The dipole moment μ_z of SiN⁺ from density matrices under an energy cap

SiN⁺ has a bond of 1.56 Å, with z pointing from Si to N. Ĥ is the Coulomb Hamiltonian of 8 electrons (12 more are frozen) in 8 orbitals: 5σ² 6σ² 2π⁴ of Hartree–Fock (RHF) in cc-pVTZ, and the 4 virtual combinations closest to the STO-3G space. Its rounded integrals define a finite-basis problem, not the continuum one. Energies are in mEh, with totals counted from E(RHF) = −342.864 Eh. The Fock levels are 5σ −1358 (77% on N), 6σ −787 (78% on Si), 2π −738 (82% on N), 7σ −316 (63% on N), 3π −116 (82% on Si) and 8σ 308 (62% on Si). Percentages are uncertified weights of orbitals on atoms and, below, of vectors in excitations i → a of the RHF determinant (only the largest are listed).

ψ is the lowest of 492 ¹A₁ states (in C₂v), and A is the dipole moment μ_z, Σqz over all charges q, about the centre of nuclear charge (in D). Operators are projected on these states. Enclose ⟨A⟩ in ψ by semidefinite programs over the 352 elements of the one- and two-electron density matrices, given the electron number N, the spin S and an upper bound U on the energy. Bounds are rounded outwards. Widths are taken from the printed bounds; other table entries, intermediate steps and diagnostics use unrounded values.

The one-electron matrix of A has the rounded eigenvalues −6.94, −4.73 (×2), −3.38, 0.45, 2.33 (×2), 5.74, and the frozen electrons add 14.98. Filling the unrounded ones from either end with 4 pairs gives A₋ = −24.6 ≤ A ≤ A₊ = 36.7. Shell by shell, RHF gives 14.983 (frozen electrons) − 2×3.649 (5σ) + 2×1.988 (6σ) − 4×3.761 (2π) ≈ −3.38. Every state has ⟨O†O⟩ ≥ 0 for O ~ aa (D), a†a† (Q) and a†a (G), and ⟨O†O + OO†⟩ ≥ 0 for aaa (T1) and a†aa (T2). For O ~ a†a that keep its spin and spatial symmetry, the eigenstate ψ also obeys 8 Brillouin equations ⟨[Ĥ, O]⟩ = 0 (B) and, being the lowest, stability, ⟨[O†, [Ĥ, O]]⟩ ≥ 0 (St). So ⟨A⟩ lies between the extremes of A over all density matrices that pass these tests and have ⟨Ĥ⟩ ≤ U; no gap is needed. With U = −151.72, from full CI, verified dual solutions give these intervals, whose widths are in units of 0.461, the distance from RHF's −3.384 to the uncertified true −3.845:
conditions | largest block | seconds | energy ≥ | ⟨A⟩ | width
D and occupations ≤ 2 | 16 | 0.20 | −2877 | [−23.5, 21.2] | 97
DQ | 16 | 0.23 | −1700 | [−13.6, 13.0] | 58
DQG | 24 | 0.57 | −190 | [−6.5, 0.1] | 14
DQG + B | 24 | 0.52 | −190 | [−4.7, −1.2] | 7.6
DQG + T1 + T2 | 160 | 19 | −154.9 | [−4.8, −2.8] | 4.3
DQG + T1 + T2 + B | 160 | 18 | −154.9 | [−4.11, −3.41] | 1.5

B removes 47% of the DQG width. It cannot raise the energy bound, since the relaxed set is closed under orbital rotations. T1 and T2 take the distance from that bound to U from 38.28 to 3.18, for which a square-root law predicts a width of 6.6×√(3.18/38.28) ≈ 1.9; it is 2. Keeping occupations between 0 and 2, DQG + B gives [−5.3, −0.6] without D, [−5.3, −0.2] without Q and [−8.9, 12.3] without G.

On states of this N and S, with the squares O†O sorted by O's spin, the DQG certificates read, with rounded multipliers, A + 6.5 ⪰ 0.0442(U − Ĥ) + squares, whose mean in ψ includes 63% from singlet G, 14% from triplet G and 8.6% from singlet Q; and 0.1 − A ⪰ 0.0428(U − Ĥ) + squares, whose mean in ψ includes 64% from singlet G, 15% from singlet Q and 11% from triplet G. DQG's extreme one-electron density matrices (uncertified) differ most in:
element | of A | at the minimum | in ψ | at the maximum
6σ–7σ | 4.32 | −0.443 | −0.267 | −0.024
2π (one orbital) | −3.76 | 1.872 | 1.892 | 1.629
7σ | −2.09 | 0.429 | 0.288 | 0.658
6σ | 1.99 | 1.632 | 1.704 | 1.800
The minimum has |⟨[Ĥ, O]⟩| = 340 for the rotation of 6σ into 7σ, and a violated doublet T2 condition, led by a†(6σ) a(7σ) a(6σ). The maximum has |⟨[Ĥ, O]⟩| = 260 for the rotation of 6σ into 7σ, and a violated doublet T2 condition, led by a†(3π) a(3π) a(2π).

Looser caps give these intervals, beside the extremes over genuine states under the same cap:
cap U | all ¹A₁ states (uncertified) | DQG | DQG + B | DQG + B + St
none | – | [−24.6, 36.7] | [−18.6, 36.6] | [−10.5, 16.0]
0 (RHF) | [−10.4, 2.8] | [−10.8, 4.1] | [−6.7, 1.6] | [−6.7, 1.6]
−128.9 (CISD) | [−6.4, −1.3] | [−7.4, 1.0] | [−5.1, −0.6] | [−5.1, −0.6]
−151.72 (full CI) | [−3.90, −3.79] | [−6.5, 0.1] | [−4.7, −1.2] | [−4.7, −1.2]

Under the RHF cap, DQG + B gives a narrower interval than perfect knowledge of which density matrices belong to states would. With no cap, B and St leave 43% of DQG's interval, and B alone 90%. The RHF value, −3.384, is first excluded by DQG + T1 + T2 + B, and that proves that correlation in this space lowers ⟨A⟩ by 0.02 to 0.73 D. ⟨A⟩ is negative, as DQG + B is the first to prove.